Ground-state phase diagram of the hard-core lattice gas on the chain

The infinite chain has a site at every integer x, and R is the distance between two sites. Each site has an occupation n = 0 or 1, and H = Σ V nᵢnⱼ − Σ μ nᵢ, counting each pair once, with couplings labelled by symmetry class. No two particles may form a pair of class 1 or 2.

class | R² | example | pairs per site
1 | 1 | 0 to 1 | 1
2 | 4 | 0 to 2 | 1
3 | 9 | 0 to 3 | 1
4 | 16 | −3 to 1 | 1
6 | 36 | −4 to 2 | 1

Bound the ground-state energy per site, E₀, for all real V₃, V₄, V₆ and μ.

With spatial averages θ = ⟨n⟩ and P = ⟨nᵢnⱼ⟩, the energy per site is E = −μθ + V₃P₃ + V₄P₄ + V₆P₆. An inequality that holds in every state of a small cluster can be averaged over all the cluster's symmetry images. That makes it a linear constraint on these moments in any configuration, periodic or not. Below, a, b, c, … are the values on a cluster's sites, in order, and brackets give the classes of their pairs.

On the straight row a at −3, b at 0, c at 1 [bc excluded; ab in class 3; ac in 4], the integer N = b+c−a has ⟨N⟩ = θ and ⟨N²⟩ = 3θ − 2P₃ − 2P₄, so N(N−1) ≥ 0 gives L₁ = θ − P₃ − P₄ ≥ 0.
On the straight row a at −4, b at 0, c at 2 [bc excluded; ab in 4; ac in 6], (b+c−a)(b+c−a−1) ≥ 0 gives L₂ = θ − P₄ − P₆ ≥ 0.
On the straight row −3, 0, 3 [ab, bc in 3; ac in 6], (a−b+c)(a−b+c−1) ≥ 0 gives L₃ = θ − 2P₃ + P₆ ≥ 0.
On the straight row a at −1, b at 0, c at 1, d at 2, e at 3 [ab, ac, bc, bd, cd, ce, de excluded; ad, be in 3; ae in 4], N = a+b+c+d+e has ⟨N⟩ = 5θ and ⟨N²⟩ = 5θ + 4P₃ + 2P₄, so (N−1)(N−2) ≥ 0 gives L₄ = 1 − 5θ + 2P₃ + P₄ ≥ 0.
On the straight row a at −2, b at −1, c at 0, d at 1, e at 2, f at 3, g at 4, add these lines, whose means follow the arrows:
  −2(b + c + d + e + f) → −10θ
  2(be + cf) + ad + dg → 6P₃
  2bf → 2P₄
  −2ag → −2P₆
Over 19 allowed states the least sum is −2, so L₅ = 1 − 5θ + 3P₃ + P₄ − P₆ ≥ 0.

These, with the obvious P₃ ≥ 0, P₄ ≥ 0 and P₆ ≥ 0, enclose a polytope with 7 vertices. As E is linear, its least value at a vertex bounds E₀ from below.

vertex | k with Lₖ = 0 | θ | P₃ | P₄ | P₆ | E
I | 1, 2, 3 | 0 | 0 | 0 | 0 | 0
II | 1, 2, 3, 4, 5 | 1/3 | 1/3 | 0 | 1/3 | (V₃ + V₆ − μ)/3
III | 1, 2, 4, 5 | 1/4 | 0 | 1/4 | 0 | (V₄ − μ)/4
IV | 4, 5 | 1/5 | 0 | 0 | 0 | −μ/5
V | 2, 5 | 1/6 | 0 | 0 | 1/6 | (V₆ − μ)/6
VI | 1, 3, 4 | 2/7 | 1/7 | 1/7 | 0 | (V₃ + V₄ − 2μ)/7
VII | 3, 4 | 1/4 | 1/8 | 0 | 0 | (V₃ − 2μ)/8

Periodic structures realize these:
I: the empty lattice.
II: particles only where x ≡ 0 mod 3 (3-site cell).
III: particles only where x ≡ 0 mod 4 (4-site cell).
IV: particles only where x ≡ 0 mod 5 (5-site cell).
V: particles only where x ≡ 0 mod 6 (6-site cell).
VI: particles only where x ≡ 0, 3 mod 7 (7-site cell).
VII: particles only where x ≡ 0, 3 mod 8 (8-site cell).

As all 7 are realized, the bound is always exact. A realized vertex is a ground state wherever no adjacent vertex (in brackets) is lower, for example:
V: μ ≥ V₆ (I), 2V₃ + V₆ ≥ μ (II), 3V₄ ≥ 2V₆ + μ (III), 5V₆ + μ ≤ 0 (IV).
VI: 2μ ≥ V₃ + V₄ (I), 4V₃ + 7V₆ ≥ 3V₄ + μ (II), 3V₄ + μ ≥ 4V₃ (III), 2μ ≥ V₃ + 8V₄ (VII).
VII: 2μ ≥ V₃ (I), 5V₃ + 8V₆ ≥ 2μ (II), 2μ ≥ 5V₃ (IV), V₃ + 8V₄ ≥ 2μ (VI).

The last table starts from the box in which each moment has its own range, and admits the Lₖ by cluster size. It counts the region's vertices and those that a structure realizes. The searches whose results were kept took 0.06 s, with candidate clusters and inequalities already listed.

inequalities | vertices | realized | relative volume
none | 16 | 1 | 3780
up to 3 sites | 7 | 1 | 276
up to 5 sites | 7 | 6 | 1.09
up to 7 sites | 7 | 7 | 1.00